The Ising ferromagnet in a field on a two-dimensional net with coordination 4 and 6, from its Lee–Yang zeros

The infinite net has sites A and B in each cell (r₁,r₂). The bonds are A–A(1,0), A–A(0,1), A–B, A–B(0,−1), B–B(0,1) and their translates, where a bare letter means cell 0. Relative to all spins up, each bond of unlike spins has weight u = e^(−2βJ) = 3/5, and each down spin z = e^(−2βh) = 1/2. Bound p = lim (ln Z)/N per site.

Bounds are rounded outwards (lower ones down, upper ones up), and the table's gaps come from the printed numbers.

By Lee and Yang all zeros lie at z = e^(iθ), so p is the mean of g(x) = ½ ln(1/4 + (1/2)x) over x = 2 − 2cos θ in [0, 4], and g's derivatives alternate in sign. The cluster expansion p = Σ bₖzᵏ gives cₖ = ⟨cos kθ⟩ = −k bₖ, and then ⟨x⟩ = 2 − 2c₁, ⟨x²⟩ = 6 − 8c₁ + 2c₂, and so on.

A cell has one site of coordination 4 and one site of coordination 6, five bonds, two triangles and three four-rings. Expanding the density of down spins on Weitz's tree of self-avoiding walks gives, per cell of two sites:
2b₁ = u⁴ + u⁶, so c₁ ≈ −0.08813
2b₂ = u⁶ + (1/2)u⁸ − (5/2)u¹², so c₂ ≈ −0.04961
2b₃ = 2u⁸ − u¹⁰ + (1/3)u¹² − 5u¹⁴ − 6u¹⁶ + (31/3)u¹⁸, so c₃ ≈ −0.03556
2b₄ = 5u¹⁰ − (15/2)u¹² + 5u¹⁴ − (51/4)u¹⁶ − 18u¹⁸ + 24u²⁰ + 56u²² − (209/4)u²⁴, so c₄ ≈ −0.02753
2b₅ = u¹⁰ + 7u¹² − 13u¹⁴ + 2u¹⁶ − 19u¹⁸ − (304/5)u²⁰ + 86u²² + 214u²⁴ − 58u²⁶ − 454u²⁸ + (1476/5)u³⁰, so c₅ ≈ −0.02335
2b₆ = 4u¹² + 8u¹⁴ − 18u¹⁶ − (14/3)u¹⁸ − (269/2)u²⁰ + 61u²² + (511/6)u²⁴ + 866u²⁶ − (405/2)u²⁸ − 1954u³⁰ − 489u³² + 3568u³⁴ − (10739/6)u³⁶, so c₆ ≈ −0.02004
The next cₖ are about −0.0188, −0.0178, −0.0172.

For k = 0, 1, …, the moments mₖ = ⟨xᵏ⟩ begin 1, 34004/15625, then about 6.60580, 22.1196, 77.6060, 279.804. The means of (4 − x)xᵏ begin 28496/15625, then about 2.09922, 4.30357, 10.8725, 30.6204. These means, and the rules and series below, use the unrounded cₖ.

A Gauss, Radau or Lobatto rule replaces the spectrum by a few weighted nodes with the same moments up to order K, fixing none, one or both ends of x's range as nodes. The others are the roots of a polynomial that is orthogonal under the weight which vanishes at those ends. The rule integrates a Hermite interpolant of g, whose remainder has one sign, so rules with a node at 0 give lower bounds and the others upper bounds.
K = 1: Lobatto gives 0.4559 g(0) + 0.5441 g(4) ≈ −0.3160 + 0.2206, so p ≥ −0.096.
   Gauss gives g(2.176), so p ≤ 0.146.
K = 2: Radau gives 0.2830 g(0) + 0.7170 g(3.035) ≈ −0.196 + 0.204, so p ≥ 0.008.
   Radau gives 0.6401 g(1.151) + 0.3599 g(4) ≈ −0.061 + 0.146, so p ≤ 0.085.
K = 3: Lobatto gives 0.19994 g(0) + 0.52514 g(2.050) + 0.27492 g(4) ≈ −0.139 + 0.064 + 0.111, so p ≥ 0.036.
   Gauss, from the roots of x² − 4.1417x + 2.4075, gives 0.4616 g(0.6994) + 0.5384 g(3.442) ≈ −0.118 + 0.183, so p ≤ 0.065.
K = 4: Radau, from the roots of x² − 5.059x + 5.192, gives 0.1518 g(0) + 0.4101 g(1.431) + 0.4381 g(3.628) ≈ −0.1052 − 0.0072 + 0.1587, so p ≥ 0.046.
   Radau, from the roots of x² − 3.1362x + 1.2502, gives 0.35618 g(0.4687) + 0.42475 g(2.668) + 0.21907 g(4) ≈ −0.129 + 0.098 + 0.089, so p ≤ 0.058.

Gaps are relative to the last row's midpoint, p ≈ 0.0524.
K | p ≥ | p ≤ | gap/p
5 | 0.0499 | 0.0545 | 8.8%
6 | 0.0513 | 0.0533 | 3.8%
7 | 0.05195 | 0.05280 | 1.6%
8 | 0.05221 | 0.05259 | 0.73%
9 | 0.05232 | 0.05249 | 0.32%
These rules and 9 exact moments took 3 s. Up to K = 1 the lower rules don't beat the trivial p ≥ 0. The cluster expansion begins with about 0.044064 + 0.0062015 + 0.0014819 + 0.00043023 ≈ 0.05218. Over a range of z, until the bounds grow wide, K = 8 gives:
z | p ≥ | p ≤
1/10 | 0.009073 | 0.009074
1/4 | 0.023799 | 0.023801
1/2 | 0.05221 | 0.05259
3/4 | 0.082 | 0.096

The magnetization is M = ⟨(3/4)/(1/4 + (1/2)x)⟩. That function's derivatives have the opposite signs, so the K = 9 rules swap sides and give 0.8705 ≤ M ≤ 0.8739. Using only |cₖ| ≤ 1 beyond order 9 would leave a gap of 0.00036 in p, 2.1 times the one in the row K = 9.